Covering a molecule with small reduced density matrices: one C–C π bond and two C–C σ bonds of the molecule N#COC1C=C1

The molecule C₄H₃NO (SMILES N#COC1C=C1, with its heavy atoms numbered from the left). Bond lengths in Å: C4–C5, C4–C6 1.48; C5–C6 1.31. We keep 6 electrons in 6 delocalized RHF/6-31G orbitals, named by their main parts, and freeze the other 36. Filled in the mean field: 1 = σ(C4–C5) + σ(C4–C6), 2 = σ(C4–C5) − σ(C4–C6), 3 = π(C5–C6). Empty: 4 = π*(C5–C6), 5 = σ*(C4–C5) − σ*(C4–C6), 6 = σ*(C4–C5) + σ*(C4–C6).

H = Σ h_pq E_pq + ½ Σ (pq|rs)(E_pq E_rs − δ_qr E_ps), where E_pq = a_p†a_q + b_p†b_q, and a and b annihilate up and down electrons. Our bounds are for this finite model, defined by these rounded integrals, with h_pq = h_qp, (pq|rs) = (qp|rs) = (rs|pq) and all others zero. Repulsion integrals under 4 were replaced by their mean field. All energies are in millihartree.
h11 = −3341, h22 = −2690, h33 = −2465, h44 = −2180, h55 = −2130, h66 = −2230, h13 = −7, h16 = −135, h24 = 12, h25 = 70, h36 = 5, h45 = −3
(11|11) = 617, (11|22) = 521, (11|33) = 426, (11|44) = 432, (11|55) = 516, (11|66) = 580, (22|22) = 503, (22|33) = 370, (22|44) = 377, (22|55) = 493, (22|66) = 502, (33|33) = 448, (33|44) = 464, (33|55) = 394, (33|66) = 411, (44|44) = 503, (44|55) = 410, (44|66) = 418, (55|55) = 513, (55|66) = 512, (66|66) = 584
(12|12) = 117, (13|13) = 28, (14|14) = 17, (15|15) = 59, (16|16) = 120, (23|23) = 13, (24|24) = 18, (25|25) = 119, (26|26) = 43, (34|34) = 138, (35|35) = 13, (36|36) = 14, (45|45) = 19, (46|46) = 14, (56|56) = 84
(11|16) = 65, (11|24) = −6, (11|25) = −14, (22|13) = 5, (22|16) = 56, (22|25) = 34, (33|16) = −35, (33|25) = −65, (33|36) = −5, (44|16) = −56, (44|25) = −86, (44|36) = −4, (55|13) = 4, (55|16) = 31, (55|25) = 17, (66|16) = 84, (66|24) = −4, (66|25) = 12
(12|14) = −7, (12|15) = −44, (12|23) = 4, (12|26) = −17, (12|34) = 77, (12|35) = −7, (12|56) = 89, (13|24) = 20, (13|36) = −12, (13|45) = −19, (14|15) = 4, (14|23) = 14, (14|34) = −7, (14|35) = −13, (14|46) = −14, (14|56) = −6, (15|23) = −4, (15|26) = 46, (15|34) = −62, (15|56) = −47, (16|25) = 90, (16|36) = 4, (23|34) = 7, (23|35) = −11, (23|46) = −11, (23|56) = 4, (24|36) = −12, (24|45) = −17, (25|36) = 5, (26|34) = −46, (26|56) = −26, (34|35) = −7, (34|56) = 80, (35|46) = 13, (35|56) = −6, (36|45) = 14

We want to raise a lower bound on the energy E of the lowest singlet by treating small clusters of orbitals exactly. Which clusters should they be, and how much does it matter that they agree where they overlap? The variational 2-RDM (two-electron reduced density matrix) lower bound, or bootstrap, is a semidefinite program. Its unknowns are the one- and two-body moments (expectation values), and it minimizes ⟨H⟩ under conditions that the true state meets. The moments that it finds, the minimizer, need not be those of any state. They can be taken real, and averaged over spin rotations and the changes of orbitals' signs that leave H unchanged. We start with the sum rules ⟨N⟩ = 6, ⟨E_pq N⟩ = 6⟨E_pq⟩ and ⟨S²⟩ = 0, and with ⟨O†O⟩ ≥ 0 for every O that removes two electrons (the P condition), adds two (Q) or moves one (G). At each step we try several further conditions, and keep the cheapest that gains at least two thirds as much as the best.

For orbital 1, say, α1 = a1†a1, β1 = b1†b1, α1′ = 1 − α1, n1 = E11, m1 = 2 − n1, and z1 projects on zero occupation. A configuration lists the number of electrons in each orbital. The upper bound comes from a trial state, here the lowest singlet eigenvector, at −10541.016. Its main configurations, with their weights rounded down, are 222000 94.4%, 220200 3.0%, 202020 0.69%, 112011 0.65%, 121110 0.35%, 211101 0.35%. Numbers are computed in floating point unless they are called proved. Proved bounds are rounded outwards. Unproved energies and gains can be off by 1 in their last digit, as we round them so that they add up. Working uses the printed numbers, an expectation value given without working uses the unrounded moments, and a 0 may be a small number rounded.

Step 1. P, Q and G give −10547.462, which leaves a gap of 6.446. We show a few of the moments, rounded, in units of 10⁻⁴. We mostly pick ones that differ a lot from the trial state's, or that a test below depends on.
moment | meaning | trial state | minimizer
m1m3 | holes in orbital 1 times holes in π(C5–C6) | 48 | 155
m2m3 | holes in orbital 2 times holes in π(C5–C6) | 54 | 230
m2n4 | holes in orbital 2 times electrons in π*(C5–C6) | 62 | 227
m3n4 | holes in π(C5–C6) times electrons in π*(C5–C6) | 1306 | 1419
m3n5 | holes in π(C5–C6) times electrons in orbital 5 | 57 | 200
E61² | a pair from orbital 1 to orbital 6 | −1026 | −1514
E51E43 | electrons from orbital 1 to orbital 5 and from π(C5–C6) to π*(C5–C6) | 1069 | 1405
Against the trial state, the minimizer changes the terms of H that move no electrons by +6.58. Among the others, it saves most on moving a pair from orbital 1 to orbital 6 (−5.85), then two electrons from orbital 1 and π(C5–C6) to π*(C5–C6) and orbital 5 (−4.54), then a pair from orbital 2 to orbital 5 (−3.69).
With K = n4 + n5 + n6 electrons excited, ⟨K(K − 1)⟩/⟨K⟩ would be 1 for double excitations alone. It is 1.06 in the trial state and 1.75 in the minimizer, whose excitations come in larger bunches.

Erdahl's T1 condition is ⟨O†O + OO†⟩ ≥ 0 for any sum O of products of three annihilators. The three-body terms cancel. T2 is like T1, but for products of a creator followed by two annihilators. The negative eigenvalues of the whole T1 matrix, over spin orbitals, add up to −1512 in those units, with most weight on products of the orbitals 245 (14%), 136 (13%), 235 (8%) and 146 (6%). Those of T2 add up to −7152, led by 3†25 (4%), 4†34 (3%), 4†16 (3%) and 3†34 (3%).

To find the numbered tests, we scan thousands of simple inequalities at the minimizer, and pick a few that it breaks, favouring short ones with a large estimated gain.

(1) This tests the amplitude for moving two electrons from π(C5–C6) and π*(C5–C6) to orbitals 1 and 5 with the T2 operators u = a1†a3a4, v = b1†a3b4 and w = b3†a3b5, writing (u,v) for ⟨u†v + vu†⟩.
(u,u) = ⟨α1′α3α4 + α1α3′α4′⟩ = ⟨α3′ − α1′α3′ + α1′α4 − α3′α4⟩ = 370 − 31 + 28 − 369 = −2, which is already impossible
(v,v) = ⟨β1′α3β4 + β1α3′β4′⟩ = ⟨α3′ − β1′α3′ + β1′β4 − α3′β4⟩ = 370 − 47 + 28 − 340 = 11
(w,w) = ⟨α3β3′β5 + α3′β3β5′⟩ = ⟨α3′ − α3′β3′ − α3′β5 + β3′β5⟩ = 370 − 341 − 55 + 45 = 19
(u,v) = ⟨a1†b4†b1a4⟩ = −16
(u,w) = ⟨a1†b5†b3a4⟩ = 18
(v,w) = ⟨−b1†b5†b4b3⟩ = 2
For O = 2u + v − w, (O,O) = 4(−2) + 11 + 19 + 4(−16) − 4(18) − 2(2) = −118, which is impossible. The trial state gives 64.

We can ask that a few orbitals have a positive reduced density matrix, with only the electron numbers and spins that the other orbitals can complete. Its higher moments are new unknowns, shared with any other condition on those orbitals.
A condition's cost is its number of Lagrange multipliers: one for an equation or inequality, and r(r + 1)/2 for each spin block with r rows, which makes 2034 for P, Q and G. Its least eigenvalue is that of its matrix at the current minimizer, in the moments' units, with a row for each distinct product of operators. Its gain is the rise in the bound when we add it and solve again. A density matrix has a row for each allowed state. Higher moments are chosen to make the least eigenvalue as large as possible, even where kept conditions share them.
We rank the small sets of orbitals by an estimate of their gain, and try the leading ones and a few others. Once we have kept two sets of four orbitals, we rank only sets of three, and try a set of four only if a test points to it or it was a runner-up in the last step.
condition | cost | least eigenvalue | gain
density matrix of {1,3,4} | 105 | −1.4 | 0.141
density matrix of {1,4,6} | 105 | −1.3 | 0.018
density matrix of {2,3,4} | 105 | −1.0 | 0.150
density matrix of {3,4,5} | 105 | −1.4 | 0.150
density matrix of {1,2,5,6} | 860 | −1.5 | 2.267
density matrix of {1,3,4,5} | 860 | −1.5 | 1.680
We keep the density matrix of {1,2,5,6}, and the gap falls to 4.179.

T2′ extends T2 by letting each of its two squares add its own single annihilators, on any of the same orbitals, to O. Braces limit O to some orbitals. Doublet or quartet limits O to that spin. An independent density matrix keeps its higher moments to itself, which matters only if it has two or more orbitals in common with another. Three-positivity is ⟨O†O⟩ ≥ 0 for every O with terms of degree one and three, with the three-body moments as new unknowns.
How much of that density matrix was needed? Each of these follows from it, and is tried in its place.
condition | cost | least eigenvalue | gain | part of its gain
T1 on {1,2,5,6} | 220 | −28 | 1.426 | 63%
quartet T2 on {1,2,5,6} | 300 | −26 | 1.249 | 55%
density matrices of {1,2,5}, {1,2,6}, {1,5,6} and {2,5,6} | 420 | −2.1 | 0.548 | 24%
independent density matrices of {1,2,5}, {1,2,6}, {1,5,6} and {2,5,6} | 420 | – | 0.196 | 9%
T2′ on {1,2,5,6} | 2928 | −59 | 1.639 | 72%
T1 on {1,2,5,6} plus T2′ on {1,2,5,6} | 3148 | – | 1.641 | 72%
three-positivity on {1,2,5,6} | 5732 | −46 | 2.223 | 98%

Step 2.
moment | meaning | trial state | minimizer
m2m3 | holes in orbital 2 times holes in π(C5–C6) | 54 | 181
m3n4 | holes in π(C5–C6) times electrons in π*(C5–C6) | 1306 | 1392
n4n6 | electrons in π*(C5–C6) times electrons in orbital 6 | 48 | 165
E61² | a pair from orbital 1 to orbital 6 | −1026 | −1164
E41E53 | electrons from orbital 1 to π*(C5–C6) and from π(C5–C6) to orbital 5 | −103 | 96
⟨K(K − 1)⟩/⟨K⟩ is 1.51, against 1.06 in the trial state.

(2) This tests the amplitude for moving a pair from orbital 2 to π(C5–C6) with the T2 operators u = a2†a3a4, v = b3†b2a4 and w = b6†a4b4.
(u,u) = ⟨α2′α3α4 + α2α3′α4′⟩ = ⟨α3′ − α2′α3′ + α2′α4 − α3′α4⟩ = 361 − 41 + 42 − 361 = 1
(v,v) = ⟨β2β3′α4 + β2′β3α4′⟩ = ⟨β2′ − β2′β3′ − β2′α4 + β3′α4⟩ = 151 − 41 − 50 + 335 = 395
(w,w) = ⟨α4β4β6′ + α4′β4′β6⟩ = ⟨β6 + α4β4 − α4β6 − β4β6⟩ = 100 + 336 − 49 − 33 = 354
(u,v) = ⟨a3†b3†b2a2⟩ = 71
(u,w) = ⟨−a3†b6†b4a2⟩ = −56
(v,w) = ⟨−b2†b6†b4b3⟩ = −2
For O = 8u − v + w, (O,O) = 64(1) + 395 + 354 − 16(71) + 16(−56) − 2(−2) = −1215, which is impossible. The trial state gives 379.

condition | cost | least eigenvalue | gain if independent | gain
density matrix of {1,2,3} | 105 | 0.27 | 0.000 | 0.000
density matrix of {2,3,4} | 105 | −1.6 | – | 0.253
density matrix of {3,4,5} | 105 | −1.7 | – | 0.302
density matrix of {3,4,6} | 105 | −1.4 | – | 0.152
density matrix of {1,3,4,5} | 860 | −1.3 | 2.005 | 2.009
density matrix of {2,3,4,6} | 860 | −1.2 | 1.401 | 1.405
We keep the density matrix of {1,3,4,5}, and the gap falls to 2.170.

Step 3.
moment | meaning | trial state | minimizer
z3 | π(C5–C6) empty | 310 | 334
m3n6 | holes in π(C5–C6) times electrons in orbital 6 | 50 | 137
n4n6 | electrons in π*(C5–C6) times electrons in orbital 6 | 48 | 133
E32E64 | electrons from orbital 2 to π(C5–C6) and from π*(C5–C6) to orbital 6 | 237 | 309
E42E63 | electrons from orbital 2 to π*(C5–C6) and from π(C5–C6) to orbital 6 | 30 | 217
⟨K(K − 1)⟩/⟨K⟩ is 1.25, against 1.06 in the trial state.

The negative eigenvalues of T1 add up to −552, led by 245 (19%), 136 (18%), 345 (6%) and 234 (5%). Those of T2 add up to −2139, led by 3†25 (6%), 4†34 (6%), 4†16 (6%) and 3†34 (5%).

(3) This tests the amplitude for moving two electrons from orbital 2 and π*(C5–C6) to π(C5–C6) and orbital 6 with the T2 operators u = b3†a3a4 and v = b2†a3a6.
(u,u) = ⟨α3β3′α4 + α3′β3α4′⟩ = ⟨α3′ − α3′β3′ − α3′α4 + β3′α4⟩ = 362 − 334 − 357 + 336 = 7
(v,v) = ⟨β2′α3α6 + β2α3′α6′⟩ = ⟨α3′ − β2′α3′ + β2′α6 − α3′α6⟩ = 362 − 38 + 39 − 30 = 333
(u,v) = ⟨−a6†b3†b2a4⟩ = −62
For O = 6u + v, (O,O) = 36(7) + 333 + 12(−62) = −159, which is impossible. The trial state gives 236.

condition | cost | least eigenvalue | gain if independent | gain
density matrix of {2,3,4} | 105 | −0.67 | 0.098 | 0.108
density matrix of {2,4,5} | 105 | −0.82 | 0.014 | 0.015
density matrix of {2,4,6} | 105 | 0.08 | 0.000 | 0.000
density matrix of {3,4,6} | 105 | −0.82 | 0.054 | 0.066
density matrix of {2,3,4,6} | 860 | −0.94 | 0.853 | 0.862
We keep the density matrix of {2,3,4,6}, and the gap falls to 1.308.

In one more step we solve with 4 conditions, but the one that we would keep narrows the gap by under 1%. We stop without it.

These three additions cost 2580. Leaving out each addition in turn would lose 2.555, 1.466 and 0.862. For comparison, P, Q and G would leave 5.350 with the density matrices of all triples at a cost of 2100, or 1.511 with all of T1 at a cost of 2695, or 0.206 with all of T2′ at a cost of 30201.

For the conditions that we kept, the Lagrange multipliers write H as a constant plus terms with nonnegative expectation values (a sum-of-squares certificate, too long to print). Rounding them and the trial state, checking in exact arithmetic and rounding the result outwards proves −10542.325 ≤ E ≤ −10541.016.
Evaluating the certificate in the trial state shows where the remaining gap is, rounded so as to add up: 0.095 in P, 0.106 in Q, 0.920 in G, 0.073 in the density matrix of {1,2,5,6}, 0.063 in the density matrix of {1,3,4,5} and 0.051 in the density matrix of {2,3,4,6}.